One electron on the bare nuclei of C₅H₅NO (SMILES O=Cc1ccc[nH]1)

The 12 nuclei of C₅H₅NO are fixed by this idealized Z-matrix, in bohr and degrees:
O1
C2 O1 2.3
C3 C2 2.7 O1 124
C4 C3 2.6 C2 130 O1 180
C5 C4 2.7 C3 108 C2 180
C6 C5 2.6 C4 107 C3 0
N7 C6 2.6 C5 108 C4 0
H8 C2 2.1 O1 120 C3 180
H9 C4 2.05 C3 126 C2 0
H10 C5 2.05 C4 127 C3 180
H11 C6 2.05 C5 131 C4 180
H12 N7 1.9 C3 124 C2 0
One nonrelativistic electron in ℝ³ has H = −½Δ − Σ Zᵢ/rᵢ in atomic units. We enclose the deepest levels of this ion, C₅H₅NO⁴⁹⁺.

Bounds are rounded outwards (lower ones down, upper ones up). Percentages come from the printed numbers.

Near a nucleus Z, the other 11 attract by Φ + U₁ + U₂ + …, where the multipole Uₗ has the angular mean square (Mₗrˡ)²/(2l+1), so M₁ is the field. Its 1s level should be near e = −Z²/2 − Φ. Distances are shown rounded, but all sums use them unrounded.
O1: Φ = 6/2.3 + 6/4.42 + 6/6.87 + 6/8.66 + 6/7.94 + 7/5.41 + 1/3.81 + 1/7.83 + 1/10.7 + 1/9.43 + 1/5.08 ≈ 8.370, so e ≈ −40.370. The fields, 1.1 from C2, 0.31 from C3, 0.24 from N7, 0.13 from C4 and 7 more, combine to M₁ = 1.94; M₂ = 0.575 and M₃ = 0.220.
C2: Φ = 8/2.3 + 6/2.7 + 6/4.80 + 6/6.94 + 6/6.84 + 7/4.66 + 1/2.1 + 1/5.56 + 1/8.87 + 1/8.64 + 1/5.18 ≈ 11.269, so e ≈ −29.269. The fields, 1.5 from O1, 0.82 from C3, 0.32 from N7, 0.26 from C4 and 7 more, combine to M₁ = 1.32; M₂ = 0.765 and M₃ = 0.381.
C3: Φ = 8/4.42 + 6/2.7 + 6/2.6 + 6/4.29 + 6/4.26 + 7/2.61 + 1/4.08 + 1/4.15 + 1/6.27 + 1/6.19 + 1/3.997 ≈ 12.885, so e ≈ −30.885. The fields, 1.0 from N7, 0.89 from C4, 0.82 from C2, 0.41 from O1 and 7 more, combine to M₁ = 0.699; M₂ = 0.704 and M₃ = 0.292.
C4: Φ = 8/6.87 + 6/4.80 + 6/2.6 + 6/2.7 + 6/4.26 + 7/4.19 + 1/5.29 + 1/2.05 + 1/4.26 + 1/6.28 + 1/6.02 ≈ 11.257, so e ≈ −29.257. The fields, 0.89 from C3, 0.82 from C5, 0.40 from N7, 0.33 from C6 and 7 more, combine to M₁ = 1.69; M₂ = 0.525 and M₃ = 0.232.
C5: Φ = 8/8.66 + 6/6.94 + 6/4.29 + 6/2.7 + 6/2.6 + 7/4.21 + 1/7.85 + 2×1/4.24 + 1/2.05 + 1/6.04 ≈ 10.634, so e ≈ −28.634. The fields, 0.89 from C6, 0.82 from C4, 0.40 from N7, 0.33 from C3 and 7 more, combine to M₁ = 1.75; M₂ = 0.502 and M₃ = 0.225.
C6: Φ = 8/7.94 + 6/6.84 + 2×6/4.26 + 6/2.6 + 7/2.6 + 1/8.34 + 1/6.24 + 1/4.15 + 1/2.05 + 1/4.03 ≈ 10.958, so e ≈ −28.958. The fields, 1.0 from N7, 0.89 from C5, 0.33 from C4, 0.33 from C3 and 7 more, combine to M₁ = 1.82; M₂ = 0.544 and M₃ = 0.262.
N7: Φ = 8/5.41 + 6/4.66 + 6/2.61 + 6/4.19 + 6/4.21 + 6/2.6 + 1/6.48 + 1/6.18 + 1/6.19 + 1/4.06 + 1/1.9 ≈ 11.479, so e ≈ −35.979. The fields, 0.89 from C6, 0.88 from C3, 0.34 from C4, 0.34 from C5 and 7 more, combine to M₁ = 1.47; M₂ = 0.565 and M₃ = 0.250.

Cutting space into disjoint balls and their exterior, with Neumann conditions, lowers every level. For a nucleus alone in a ball of radius d, the slopes of hydrogen's regular s and p solutions at Zd give floors, in units of Z²: O (d = 1) has its first two levels above −0.501×64 and −0.159×64; N (d = 0.8) has its first two levels above −0.503×49 and −0.181×49; C (d = 0.9) has its first two levels above −0.504×36 and −0.183×36; H (d = 0.6) has no level under −2.557. In C3's ball the others attract by at most Σ Z/(distance − 0.9) ≈ 8/3.52 + 6/1.8 + 6/1.7 + 6/3.39 + 6/3.36 + 7/1.71 + 1/3.18 + 1/3.25 + 1/5.37 + 1/5.29 + 1/3.10, which rounds up to 18.2. The exterior's potential is harmonic, so it is lowest on some ball's surface. For each ball, here are that attraction, the floors under its first two levels, and the floor under the potential on its surface.
ball | others | first | second | surface
O1 | 11.6 | −43.7 | −21.8 | −19.6
C2 | 16.0 | −34.2 | −22.6 | −22.7
C3 | 18.2 | −36.4 | −24.8 | −24.9
C4 | 15.5 | −33.7 | −22.1 | −22.2
C5 | 14.6 | −32.8 | −21.2 | −21.3
C6 | 15.2 | −33.4 | −21.8 | −21.9
N7 | 15.3 | −40.0 | −24.2 | −24.1
H12 (the worst H) | 14.9 | −17.5 | – | −16.6
So at most 7 levels lie under ρ = −24.9, set by C3's surface, and the ground energy is at least −43.7, against −1250 for the united atom.

With that count, Temple's lower bound lies about σ²/(−24.9 − e) under the energy of a trial function with variance σ². A plain 1s has σ² ≈ M₁²/Z² + 9M₂²/2Z⁴ + 45M₃²/Z⁶. The factor 1 + Σ Uₗ(1/(lZ²) + r/((l+1)Z)), over l ≤ L, cancels those multipoles and gains about 9M₁²/4Z⁴ + 15M₂²/2Z⁶ + 525M₃²/8Z⁸.
O1: σ² ≈ 1.94²/64 + 0.575²/910 + 0.220²/5825 ≈ 0.059, and with every remainder bounded it is at most 0.060, costing 0.060/15.5 = 0.0039. Polarizing gains 0.0021 + 9.5×10⁻⁶ + 1.9×10⁻⁷, and leaves σ² ≤ 0.00055, 4.7×10⁻⁵, 3.5×10⁻⁵ for L = 1, 2, 3.
C2: σ² ≈ 1.32²/36 + 0.765²/288 + 0.381²/1037 ≈ 0.051, and with every remainder bounded it is at most 0.052, costing 0.052/4.37 = 0.012. Polarizing gains 0.0030 + 9.4×10⁻⁵ + 5.7×10⁻⁶, and leaves σ² ≤ 0.0025, 0.00033, 0.00013 for L = 1, 2, 3.
C3: σ² ≈ 0.699²/36 + 0.704²/288 + 0.292²/1037 ≈ 0.015, and with every remainder bounded it is at most 0.016, costing 0.016/5.99 = 0.0027. Polarizing gains 0.00085 + 8.0×10⁻⁵ + 3.3×10⁻⁶, and leaves σ² ≤ 0.0020, 0.00012, 2.2×10⁻⁵ for L = 1, 2, 3.
C4: σ² ≈ 1.69²/36 + 0.525²/288 + 0.232²/1037 ≈ 0.080, and with every remainder bounded it is at most 0.081, costing 0.081/4.36 = 0.019. Polarizing gains 0.0050 + 4.4×10⁻⁵ + 2.1×10⁻⁶, and leaves σ² ≤ 0.0016, 0.00029, 0.00022 for L = 1, 2, 3.
C5: σ² ≈ 1.75²/36 + 0.502²/288 + 0.225²/1037 ≈ 0.086, and with every remainder bounded it is at most 0.087, costing 0.087/3.73 = 0.023. Polarizing gains 0.0053 + 4.1×10⁻⁵ + 2.0×10⁻⁶, and leaves σ² ≤ 0.0016, 0.00031, 0.00025 for L = 1, 2, 3.
C6: σ² ≈ 1.82²/36 + 0.544²/288 + 0.262²/1037 ≈ 0.093, and with every remainder bounded it is at most 0.094, costing 0.094/4.06 = 0.023. Polarizing gains 0.0058 + 4.8×10⁻⁵ + 2.7×10⁻⁶, and leaves σ² ≤ 0.0018, 0.00038, 0.00029 for L = 1, 2, 3.
N7: σ² ≈ 1.47²/49 + 0.565²/534 + 0.250²/2614 ≈ 0.045, and with every remainder bounded it is at most 0.046, costing 0.046/11.1 = 0.0041. Polarizing gains 0.0020 + 2.0×10⁻⁵ + 7.1×10⁻⁷, and leaves σ² ≤ 0.00075, 6.5×10⁻⁵, 3.7×10⁻⁵ for L = 1, 2, 3.

Lehmann's method treats the 7 functions together: if (H−λ)(H−ρ) is negative on the span of m of them, m levels lie between λ and ρ. Terms between sites are bounded by Cauchy–Schwarz. This and Ritz's upper bounds take 1.1 s of interval arithmetic. The table has each level's enclosure without polarization, its widths before rounding as L grows, and the best enclosure.
level | near | L=0 | widths at L=1, 2, 3 | best | width/Φ
1 | O1 | [−40.3735, −40.3696] | 3×10⁻⁵, 3×10⁻⁶, 2×10⁻⁶ | [−40.371719, −40.371716] | 4×10⁻⁵%
2 | N7 | [−35.9827, −35.9785] | 7×10⁻⁵, 5×10⁻⁶, 3×10⁻⁶ | [−35.980637, −35.980633] | 3×10⁻⁵%
3 | C3 | [−30.8872, −30.8845] | 0.0003, 2×10⁻⁵, 4×10⁻⁶ | [−30.885502, −30.885497] | 4×10⁻⁵%
4 | C2 | [−29.282, −29.269] | 0.0006, 7×10⁻⁵, 3×10⁻⁵ | [−29.27257, −29.27254] | 0.0003%
5 | C4 | [−29.276, −29.257] | 0.0004, 6×10⁻⁵, 5×10⁻⁵ | [−29.26234, −29.26228] | 0.0005%
6 | C6 | [−28.981, −28.957] | 0.0004, 9×10⁻⁵, 7×10⁻⁵ | [−28.96340, −28.96332] | 0.0007%
7 | C5 | [−28.657, −28.633] | 0.0004, 8×10⁻⁵, 6×10⁻⁵ | [−28.63908, −28.63901] | 0.0007%

The C levels spread over at least 2.24, from C3 up to C5. To more digits C6's e is in [−28.9575086, −28.9575085], so level 6 lies between 0.00581 and 0.00590 below it. The balls' −43.7 was 8.2% too low.